A one-dimensional mixture of four Bose gases with contact repulsion

Spinless particles fill an infinite line, with ħ = 1, total density 1 and pair potentials λc δ(x − x′). We bound the ground-state energy per particle, E, at λ = 0.02, 0.2, 0.5 and 5.

Species | Density | Mass | c with A | c with B | c with C | c with D
A (boson) | 0.3 | 1 | 4 | 1 | 0 | 3
B (boson) | 0.3 | 1 | 1 | 3 | 1 | 2
C (boson) | 0.2 | 1 | 0 | 1 | 5 | 2
D (boson) | 0.2 | 1 | 3 | 2 | 2 | 3

Bounds on E and e(γ) are rounded outwards (lower ones down, upper ones up). Gaps come from the printed numbers.

A Lieb–Liniger gas of density n, inverse mass μ and coupling g has the energy density μn³e(γ)/2, with γ = g/(μn). Here e rises from γ at weak coupling to π²/3, and is enclosed from its integral equation, at the unrounded γ. The lowest state of any symmetry is bosonic, so this is a lower bound for any set of species that share μ and g. Split H into such pieces, where the μ's of those that hold a species add to at most its 1/mass, and the g's of those that hold a pair to at most its λc. The pieces' energies add to a lower bound.

λ | Piece | n | μ | g | γ | e(γ) ≥ | Energy
0.02 | ABD | 0.8 | 0.36 | 0.02 | 0.0694 | 0.06199 | 0.005713
0.02 | BCD | 0.7 | 0.37 | 0.02 | 0.0772 | 0.06849 | 0.004346
0.02 | AD | 0.5 | 0.27 | 0.02 | 0.148 | 0.1253 | 0.002114
0.02 | A | 0.3 | 0.37 | 0.04 | 0.360 | 0.2769 | 0.001383
0.02 | B | 0.3 | 0.27 | 0.02 | 0.247 | 0.1987 | 0.000724
0.02 | C | 0.2 | 0.63 | 0.08 | 0.635 | 0.4459 | 0.001124
So E ≥ 0.01540. Unused coupling: AD 0.02, CD 0.02.
0.2 | ABD | 0.8 | 0.37 | 0.2 | 0.676 | 0.4691 | 0.04443
0.2 | BCD | 0.7 | 0.37 | 0.2 | 0.772 | 0.5222 | 0.03314
0.2 | AD | 0.5 | 0.26 | 0.2 | 1.54 | 0.8778 | 0.01426
0.2 | A | 0.3 | 0.37 | 0.4 | 3.60 | 1.498 | 0.00748
0.2 | B | 0.3 | 0.26 | 0.2 | 2.56 | 1.230 | 0.00432
0.2 | C | 0.2 | 0.63 | 0.8 | 6.35 | 1.964 | 0.00495
So E ≥ 0.1085. Unused coupling: AD 0.2, CD 0.2.
0.5 | ABD | 0.8 | 0.39 | 0.5 | 1.60 | 0.9033 | 0.0902
0.5 | BCD | 0.7 | 0.38 | 0.5 | 1.88 | 1.007 | 0.0656
0.5 | AD | 0.5 | 0.23 | 0.5 | 4.35 | 1.653 | 0.0238
0.5 | A | 0.3 | 0.38 | 1 | 8.77 | 2.215 | 0.0114
0.5 | B | 0.3 | 0.23 | 0.5 | 7.25 | 2.069 | 0.0064
0.5 | C | 0.2 | 0.62 | 2 | 16.1 | 2.612 | 0.0065
So E ≥ 0.203. Unused coupling: AD 0.5, CD 0.5.
5 | ABD | 0.8 | 0.63 | 5 | 9.92 | 2.305 | 0.3718
5 | BCD | 0.7 | 0.367 | 5 | 19.5 | 2.710 | 0.1706
5 | A | 0.3 | 0.37 | 15 | 135 | 3.194 | 0.0160
5 | B | 0.3 | 0.003 | 5 | 5560 | 3.287 | 0.0001
5 | C | 0.2 | 0.633 | 20 | 158 | 3.208 | 0.0081
5 | D | 0.2 | 0.003 | 5 | 8330 | 3.288 | 0.00004
So E ≥ 0.566. Unused coupling: AD 10, CD 5.

From above, a group of species shares one Lieb–Liniger wavefunction, with μ averaged over its particles and g over its pairs. Groups that overlap are independent, and add the mean field λc n n′ for each two of their species. Separate domains divide the line; n is then the density inside one, and its energy is weighted by its share.

λ | Group | Domain (share) | n | μ | g | γ | e(γ) ≤ | Energy
0.02 | A | 1 (0.75) | 0.4 | 1 | 0.08 | 0.200 | 0.16463 | 0.003951
0.02 | B | 1 (0.75) | 0.4 | 1 | 0.06 | 0.150 | 0.12681 | 0.003043
0.02 | C | 1 (0.75) | 4/15 | 1 | 0.1 | 0.375 | 0.28659 | 0.002038
0.02 | D | 2 (0.25) | 0.8 | 1 | 0.06 | 0.0750 | 0.066649 | 0.004266
Mean field adds 0.004000, so E ≤ 0.01730.
0.2 | A | 1 (0.75) | 0.4 | 1 | 0.8 | 2.00 | 1.051 | 0.02522
0.2 | B | 1 (0.75) | 0.4 | 1 | 0.6 | 1.50 | 0.8624 | 0.02070
0.2 | C | 1 (0.75) | 4/15 | 1 | 1 | 3.75 | 1.532 | 0.01089
0.2 | D | 2 (0.25) | 0.8 | 1 | 0.6 | 0.750 | 0.5103 | 0.03266
Mean field adds 0.04000, so E ≤ 0.1295.
0.5 | A | 1 (0.75) | 0.4 | 1 | 2 | 5.00 | 1.769 | 0.0425
0.5 | B | 1 (0.75) | 0.4 | 1 | 1.5 | 3.75 | 1.532 | 0.0368
0.5 | C | 1 (0.75) | 4/15 | 1 | 2.5 | 9.38 | 2.265 | 0.0161
0.5 | D | 2 (0.25) | 0.8 | 1 | 1.5 | 1.88 | 1.007 | 0.0644
Mean field adds 0.1000, so E ≤ 0.260.
5 | A | 1 (0.41) | 30/41 | 1 | 20 | 27.3 | 2.8590 | 0.22960
5 | C | 1 (0.41) | 20/41 | 1 | 25 | 51.3 | 3.0479 | 0.07253
5 | BD | 2 (0.59) | 50/59 | 1 | 12.6 | 14.9 | 2.5670 | 0.46089
So E ≤ 0.764.

Method | λ = 0.02 | λ = 0.2 | λ = 0.5 | λ = 5
E ≥, pieces of one species (0.04 s per λ) | 0.00750 | 0.0436 | 0.069 | 0.108
E ≥, pieces of up to two species (0.1 s) | 0.01348 | 0.0910 | 0.163 | 0.365
E ≥, pieces of up to three species (0.1 s) | 0.01540 | 0.1085 | 0.203 | 0.566
E ≥, pieces of up to four species (0.1 s) | 0.01540 | 0.1085 | 0.203 | 0.566
E ≤, all independent | 0.01811 | 0.1497 | 0.335 | 2.759
E ≤, one group | 0.01845 | 0.1522 | 0.321 | 1.158
E ≤, all apart | 0.03251 | 0.2487 | 0.491 | 1.334
E ≤, best grouping | 0.01730 | 0.1295 | 0.260 | 0.764
best gap/upper bound | 11% | 16% | 22% | 26%